Three electrons on a sphere

Three electrons move on a continuous sphere of radius R = 5 bohr. In units of R and ħ²/mR², and with angular momenta l, H = Σ½lᵢ² + ΣV over three pairs, with V = 5/r along the chord r. E is the lowest level of symmetry ⁴D°.

Bounds are rounded outwards (lower ones down, upper ones up). Gaps come from the printed numbers.

Shells l = 0, 1, 2, 3, … have energies 0, 1, 3, 6, … This symmetry first occurs in the configuration spd, and has 1, 2, 1, 1, 2, 2, 2, … multiplets at kinetic energies 4, 7, 8, 9, 12, 13, 14, … So r ≤ 2 gives E ≥ 4 + 3 × 2.5 = 11.5.

In Legendre polynomials 1/r = ΣPₖ and r = 4/3 − (4/5)P₁ − (4/21)P₂ − (4/45)P₃ − … By exchange symmetry and angular momentum J, that state and the first of some other symmetries have these numbers of pairs.
pair | J | ⟨1/r⟩ = ⟨P₀⟩ + ⟨P₁⟩ + … | ⟨r⟩ | ⁴D° | ⁴P° | ⁴F° | ²D°
sp, antisymmetric | 1 | 1 − 1/3 = 2/3 | 8/5 | 1 | 1 | 1 | 0
sd, antisymmetric | 2 | 1 + 0 − 1/5 = 4/5 | 48/35 | 1 | 1 | 1 | 0
p², antisymmetric | 1 | 1 + 0 − 1/5 = 4/5 | 48/35 | 0 | 0 | 0 | 3/2
p², symmetric | 2 | 1 + 0 + 1/25 = 26/25 | 232/175 | 0 | 0 | 0 | 3/2
pd, antisymmetric | 1 | 1 − 1/15 + 1/5 − 9/35 = 92/105 | 48/35 | 0 | 1 | 0 | 0
pd, antisymmetric | 2 | 1 + 1/5 − 1/5 − 3/35 = 32/35 | 128/105 | 1 | 0 | 0 | 0
pd, antisymmetric | 3 | 1 − 2/5 + 2/35 − 3/245 = 158/245 | 1208/735 | 0 | 0 | 1 | 0
For ⁴D°, first order is 4 + 5 × (0.6667 + 0.8000 + 0.9143), so E ≤ 15.905. Bazley's V ≥ Π(ΠV⁻¹Π)⁻¹Π, with Π projecting on this configuration, puts 1/⟨r⟩ for ⟨1/r⟩, giving 4 + 5 × (0.6250 + 0.7292 + 0.8203) ≈ 14.873, but the untouched levels start at 7, so only that much is proved.

Projecting V + c on all products under a kinetic cut leaves the others above cut − 3c. For example 1/(V + 9.9) ≈ 0.0706 − 0.0161P₁ − 0.0103P₂ − 0.00713P₃ − … Against Rayleigh–Ritz there, relative to the Coulomb shift 11.1:
cut | multiplets | c | lower | upper | gap | time
12 | 5 | 0 | 12.000 | 15.236 | 29% | 30 ms
19 | 13 | 1.2 | 15.091 | 15.114 | 0.21% | 60 ms
28 | 28 | 4.2 | 15.0998 | 15.1077 | 0.071% | 0.12 s
45 | 60 | 9.9 | 15.1029 | 15.1057 | 0.025% | 0.37 s
At the last cut c = 0 would give 15.1011. Altogether 15.1029 ≤ E ≤ 15.1057. In the trial state's main configurations, the projected (and trial) state has weight 0.889 (0.888) in spd, 0.042 (0.042) in pd², 0.037 (0.038) in sdf, 0.022 (0.022) in p²f and 0.005 (0.005) in pdg, and its pairs average P₁ ≈ −0.190 (−0.191), P₂ ≈ −0.124 (−0.124) and P₃ ≈ 0.003 (0.002).

The same method encloses those other symmetries' lowest levels.
symmetry | first in | first order | lowest level | against E
⁴P° | spd | 4 + 5 × (0.6667 + 0.8000 + 0.8762) ≈ 15.715 | [15.0469, 15.0515] | 0.0514 to 0.0588 below
⁴F° | spd | 4 + 5 × (0.6667 + 0.8000 + 0.6449) ≈ 14.558 | [14.1120, 14.1132] | 0.9897 to 0.9937 below
²D° | p³ | 3 + 5 × (1.2000 + 1.5600) ≈ 16.800 | [13.5706, 13.5726] | 1.5303 to 1.5351 below